A two-dimensional donor in a disc with a harmonic potential and a Robin wall: Temple and Lehmann bounds

In effective atomic units, H = −½∇² − 1/r + 0.125r² acts in the 2D continuum region r < 2, with ∂ψ/∂r = −0.25ψ at r = 2. States go as e^(imφ). Enclose E, the second level with m = −3. Levels are counted within that sector.

Bounds, including intermediate ones, are rounded outwards (lower ones down, upper ones up). Gaps and percentages come from the printed numbers.

If E < ρ ≤ E₃, the third level, then (H − E)(H − ρ) ≥ 0. That gives Temple's E ≥ ⟨H⟩ − variance/(ρ − ⟨H⟩) whenever ⟨H⟩ < ρ. A polynomial with two nodes whose local energy Hψ/ψ is proved to exceed 15.37 shows that E₃ does too. Rounding down, take ρ = 15.3.

Put r = 2x and write the radial function as r³ f(x). On 0 < x < 1,
  Hf = [−x f″ − 7f′ − (4 − 4x³)f]/(8x).
The measure is x⁷ dx, and f needs f′(1) = −(7/2)f(1). The first three basis functions are
  f₁ = 9 − 7x,  Hf₁ = (13/8)/x + 7/2 + (9/2)x² − (7/2)x³
  f₂ = 11x − 9x²,  Hf₂ = −(77/8)/x + 25/2 + (9/2)x + (11/2)x³ − (9/2)x⁴
  f₃ = 13x² − 11x³,  Hf₃ = −26 + (245/8)x + (11/2)x² + (13/2)x⁴ − (11/2)x⁵
i, j | ⟨fᵢ, fⱼ⟩ | ⟨fᵢ, Hfⱼ⟩ | ⟨Hfᵢ, Hfⱼ⟩
1, 1 | 41/40 | 498313/221760 | 1412887/274560
1, 2 | 51/55 | 77759/37440 | 989137/192192
2, 2 | 17/20 | 5782261/2882880 | 1020659/174720
1, 3 | 557/660 | 18037/9360 | 118649789/23063040
2, 3 | 61/78 | 15269/7920 | 17524853/2741760
3, 3 | 61/84 | 45847/24024 | 5123933/685440

The 2×2 secular equation ε² − 10.0031ε + 16.9534 ≈ 0 has roots 2.1622 and 7.8410 (rounded up), so E ≤ 7.8410. Lehmann's vector, which maximizes the Temple bound, is near
  f = 26f₁ − 29f₂ = 234 − 501x + 261x²,
  Hf = (2571/8)/x − 543/2 − (261/2)x + 117x² − (501/2)x³ + (261/2)x⁴,
with ⟨H⟩ ≈ 7.8408 and variance 5.431. Subtracting 5.431/7.459 ≈ 0.7281 gives E ≥ 7.112.
The 3×3 secular equation ε³ − 26.4513ε² + 178.721ε − 272.854 ≈ 0 has roots 2.1620, 7.5313 and 16.759 (rounded up), so E ≤ 7.5313. Lehmann's vector is near
  f = 21f₁ − 37f₂ + 15f₃ = 189 − 554x + 528x² − 165x³,
  Hf = (1561/4)/x − 779 + (2343/8)x + 177x² − 277x³ + 264x⁴ − (165/2)x⁵,
with ⟨H⟩ ≈ 7.53658 and variance 0.5344. Subtracting 0.5344/7.763 ≈ 0.06884 gives E ≥ 7.4677.

More polynomials close the gap, which is given relative to Δ = E₃ − E ≈ 7.87:
functions | Ritz upper | Temple with Ritz's vector | Lehmann lower | gap/Δ | seconds
2 | 7.85 | 7.11 | 7.11 | 0.094 | 0.003
3 | 7.532 | 7.462 | 7.474 | 0.0074 | 0.003
4 | 7.508 | 7.484 | 7.497 | 0.0014 | 0.005
5 | 7.50338 | 7.50294 | 7.50312 | 3.3e-5 | 0.005
7 | 7.50331119 | 7.50331052 | 7.50331063 | 7.1e-8 | 0.01

At ρ = 15.3, raising the lower bound from 7.474 to 7.50331063 closes 51% of the 3-function gap.

Local-energy bounds on the same level with ∂ψ/∂r = −σψ at r = 2:
σ | lower | upper
0 | 7.3558 | 7.3559
0.5 | 7.6487 | 7.6488
5 | 9.4124 | 9.4125
∞ (ψ = 0) | 11.1291 | 11.1292